Bounds from closed walks for the mass-imbalanced Hubbard model on a two-dimensional net with 14-rings and five sites per cell at n = 1

Spin-½ electrons move on an infinite two-dimensional lattice with sites A, B, C, D and E in each cell. Each cell's bonds, with the far end's cell offset in brackets, are of four types:
  α: A–C, A–C(0,1), with t↑ = 1, t↓ = 0.2
  β: B–D, D–E, with t↑ = 1, t↓ = 0.2
  γ: E–B(1,1), with t↑ = 1, t↓ = 0.2
  δ: C–D, with t↑ = 1.5, t↓ = 0.3
Coordination numbers are 2 for A, B and E, and 3 for C and D.

  H = Σ_bonds [−t↑ T↑_ij − t↓ T↓_ij] + Σ_sites U d_i,

with T↑_ij = c†_i↑ c_j↑ + h.c., T↓_ij = c†_i↓ c_j↓ + h.c., n_i = n_i↑ + n_i↓ and d_i = n_i↑ n_i↓. Here U = 16. There is n = 1 electron per site, with any magnetization, and e is the ground-state energy per site. What do closed walks prove about e and ⟨d⟩?

Bounds are rounded outwards (lower ones down, upper ones up). Gaps come from the printed bounds, as does the percentage after “at least”, which is rounded down.

The Langer–Mattis bound. The lattice is bipartite, so averaging over particle–hole conjugation makes every ⟨n_iσ⟩ = ½. Then b_iσ = (2n_i,−σ − 1)c_iσ has {b, b†} = 1 and ⟨{c, b†}⟩ = 0, so c and b obey Pauli's principle as two orbitals would. Since d = (c†b + b†c)/4 + n_σ/2, H is quadratic in them apart from U/4 per site, and a level ε of the spin-up hopping matrix gives the block [[ε, 10/3], [10/3, 0]] for spin up and 0.2 times that for spin down, with U shared in the ratio of the hoppings. Filling the negative levels gives
  e ≥ 4 − avg √(0.36ε² + 16),
where avg is the mean over that matrix's spectrum. Freezing the down spins on either sublattice, with equal probability, puts the up spins in a staggered potential ±8, so
  e ≤ 4 − avg √(0.25ε² + 16).

At wave vector k the levels solve ε⁵ − (7.25 + 2 cos k₂)ε³ + (2 cos(k₁ + k₂))ε² + (8.25 + 6 cos k₂)ε − 2 cos k₁ − 4 cos(k₁ + k₂) − 2 cos(k₁ + 2k₂) = 0. Let w count the walks of j steps to each site, weighted by the product of their t. Then Σw², averaged over the start, is M_2j = avg ε^2j.
  From A, by j:
    1: 1 on C, C(0,1). Σw² = 2.
    2: 2 on A; 1.5 on D, D(0,1); 1 on A(0,−1), A(0,1). Σw² = 10.5.
    3: 5.25 on C, C(0,1); 1.5 on B, E, B(0,1), E(0,1); 1 on C(0,−1), C(0,2). Σw² = 66.125.
    4: 10.875 on D, D(0,1); 10.5 on A; 6.25 on A(0,−1), A(0,1); 1.5 on E(−1,−1), E(−1,0), D(0,−1), D(0,2), B(1,1), B(1,2); 1 on A(0,−2), A(0,2). Σw² = 440.40625.
  From B (and likewise E), by j:
    1: 1 on E(−1,−1), D. Σw² = 2.
    2: 2 on B; 1.5 on C; 1 on D(−1,−1), E. Σw² = 8.25.
    3: 5.25 on D; 3 on E(−1,−1); 1.5 on C(−1,−1), A(0,−1), A; 1 on B(−1,−1), B(1,1). Σw² = 45.3125.
    4: 10.875 on C; 8.25 on B; 6.25 on D(−1,−1), E; 1.5 on A(−1,−2), A(−1,−1), C(0,−1), C(0,1); 1 on E(−2,−2), D(1,1). Σw² ≈ 275.45.
  From C, by j:
    1: 1.5 on D; 1 on A(0,−1), A. Σw² = 4.25.
    2: 4.25 on C; 1.5 on B, E; 1 on C(0,−1), C(0,1). Σw² = 24.5625.
    3: 9.375 on D; 5.25 on A(0,−1), A; 1.5 on E(−1,−1), D(0,−1), D(0,1), B(1,1); 1 on A(0,−2), A(0,1). Σw² ≈ 154.02.
    4: 24.5625 on C; 10.875 on B, E; 8.5 on C(0,−1), C(0,1); 1.5 on D(−1,−1), B(0,−1), E(0,−1), B(0,1), E(0,1), D(1,1); 1 on C(0,−2), C(0,2). Σw² ≈ 999.85.
  From D, by j:
    1: 1.5 on C; 1 on B, E. Σw² = 4.25.
    2: 4.25 on D; 1.5 on A(0,−1), A; 1 on E(−1,−1), B(1,1). Σw² = 24.5625.
    3: 9.375 on C; 5.25 on B, E; 1.5 on C(0,−1), C(0,1); 1 on D(−1,−1), D(1,1). Σw² ≈ 149.52.
    4: 24.5625 on D; 10.875 on A(0,−1), A; 6.25 on E(−1,−1), B(1,1); 2.25 on D(0,−1), D(0,1); 1.5 on C(−1,−1), A(0,−2), A(0,1), C(1,1); 1 on B(−1,−1), E(1,1). Σw² ≈ 939.10.
Carried on to j = 6, this gives M_2 = (2 + 2 × 2 + 4.25 + 4.25)/5 = 2.9, M_4 = (10.5 + 2 × 8.25 + 24.5625 + 24.5625)/5 = 15.225, M_6 = 92.05625, M_8 ≈ 586.05, M_10 ≈ 3834.3 and M_12 ≈ 25566. Numbers marked ≈ are rounded from exact fractions, which the later steps use.

In x = ε², the square root has negative even derivatives and positive odd ones. So Gauss's quadrature overestimates its mean, and Radau's, with an extra node at x = 0, underestimates it.
  One Gauss node, at M_2: e ≥ 4 − √(0.36 × 2.9 + 16) ≥ −0.1285.
  One Radau node, at M_4/M_2 = 5.25 with weight M_2²/M_4 = 58/105: 4 − (47/105) × 4 − (58/105)√(0.25 × 5.25 + 16) gives e ≤ −0.0888.
More nodes are zeros of the orthogonal polynomials P_(j+1) = εP_j − a_j P_(j−1), with a_j = 2.9, 2.35, 2425/1363, 955607/661055, ≈2.3541, ≈2.3246. An equation with ≈ has rounded coefficients, and the nodes solve the exact one. Each sum is of weight × square root, and its bound is certified from unrounded values.
  Gauss, to M_6: 5452x² − 38323x + 28130 = 0 at 0.83266 and 6.19650; 0.61458 × 4.03730 + 0.38542 × 4.26975 ≈ 4.12689, so e ≥ −0.1269.
  Radau, to M_8: 56260x² − 476789x + 717251 = 0 at 1.95561 and 6.51914; 0.26646 × 4.00000 + 0.41241 × 4.06065 + 0.32113 × 4.19878 ≈ 4.08885, so e ≤ −0.0888.
  Gauss, to M_10: x³ − 10.829x² + 29.296x − 12.146 ≈ 0 at 0.50418, 3.56263 and 6.76200; 0.48978 × 4.02262 + 0.24912 × 4.15723 + 0.26110 × 4.29352 ≈ 4.12689, so e ≥ −0.1269.
  Radau, to M_12: x³ − 13.153x² + 48.996x − 41.782 ≈ 0 at 1.20920, 4.91731 and 7.02690; 0.18900 × 4.00000 + 0.39910 × 4.03761 + 0.22610 × 4.15082 + 0.18580 × 4.21387 ≈ 4.08885, so e ≤ −0.0888.
Walks of 16, 24 or 32 steps give −0.1269 ≤ e ≤ −0.0888, in <0.1 s. By Radau's rule the lower formula is at most −0.1268.

Anderson's bound instead spreads one cell of H − μN over equivalent terms of an operator h on the sites A00 A01 C01 D01 E01 B12 (I) and A00 B00 C00 D00 E00 C01 (II), numbered from 1, and takes its lowest level over all particle numbers. Sites are named by position, so B10 is site B of cell (1,0). The best weights, at μ = 8, round to
  h on I = −0.217(T↓_13 + T↓_23)/2 − 0.222 T↓_45 − 0.2 T↓_56 − 0.17 T↓_34 − 0.977(T↑_13 + T↑_23)/2 − 1.131 T↑_45 − T↑_56 − 0.807 T↑_34 + 0.679(d_1 + d_2)/2 + 31.496 d_5 − 0.024 d_6 + 14.742 d_3 + 2.425 d_4 − 0.339(n_1 + n_2)/2 − 15.748 n_5 + 0.012 n_6 − 7.371 n_3 − 1.213 n_4.
  h on II = −0.121 T↓_13 − 0.062 T↓_16 − 0.178(T↓_24 + T↓_45)/2 − 0.13 T↓_34 − 0.551 T↑_13 − 0.472 T↑_16 − 0.869(T↑_24 + T↑_45)/2 − 0.693 T↑_34 + 15.321 d_1 + 0.528(d_2 + d_5)/2 + 1.263 d_3 − 0.005 d_6 + 13.575 d_4 − 7.661 n_1 − 0.264(n_2 + n_5)/2 − 0.631 n_3 + 0.002 n_6 − 6.787 n_4.
With 0, 1, 2, … electrons the lowest levels are about 0.00, −15.90, −23.43, −24.63, −24.81, −24.974, −24.974, −24.974, −24.81, −24.63, −23.43, −15.90, 0.00 on I; 0.00, −7.74, −14.65, −15.28, −15.42, −15.546, −15.546, −15.547, −15.42, −15.28, −14.65, −7.74, 0.00 on II. The proved minima give e ≥ [−24.9744 − 15.5470 + 8 × 5]/5 ≥ −0.1043. A separate certificate, not shown, has less rounded coefficients, and its own minima over all particle numbers give −0.1042.
Below, U varies, and the best bounds' gap is relative to |upper bound|.
U | Langer–Mattis | cluster | upper bound | gap
4 | −0.3926 | −0.3792 | −0.2905 | 31%
8 | −0.2365 | −0.2063 | −0.1686 | 22%
16 | −0.1269 | −0.1042 | −0.0888 | 17%
32 | −0.0648 | −0.0517 | −0.0450 | 15%
64 | −0.0326 | −0.0257 | −0.0226 | 14%
The cluster is better in every row. At large U the two formulas tend to −2.088/|U| and −1.45/|U|.

At U = 16, a Hartree–Fock state in a doubled cell (local spins up to 0.50, hardly any net spin) improves the upper bound to −0.0925, so at least 9% of the gap between the two 32-step bounds lies on the upper side. Thus −0.1042 ≤ e ≤ −0.0925. The lower bound comes from the separate certificate for the cluster. Since e is concave in U with slope ⟨d⟩, the chord to U = 32 gives ⟨d⟩ ≥ (−0.0517 + 0.0925)/16 ≥ 0.002, and that to U = 8 gives ⟨d⟩ ≤ (−0.0925 + 0.2063)/8 ≤ 0.015. Uncertified, the lower formula's slope is 0.008, and the best trial state has 0.006.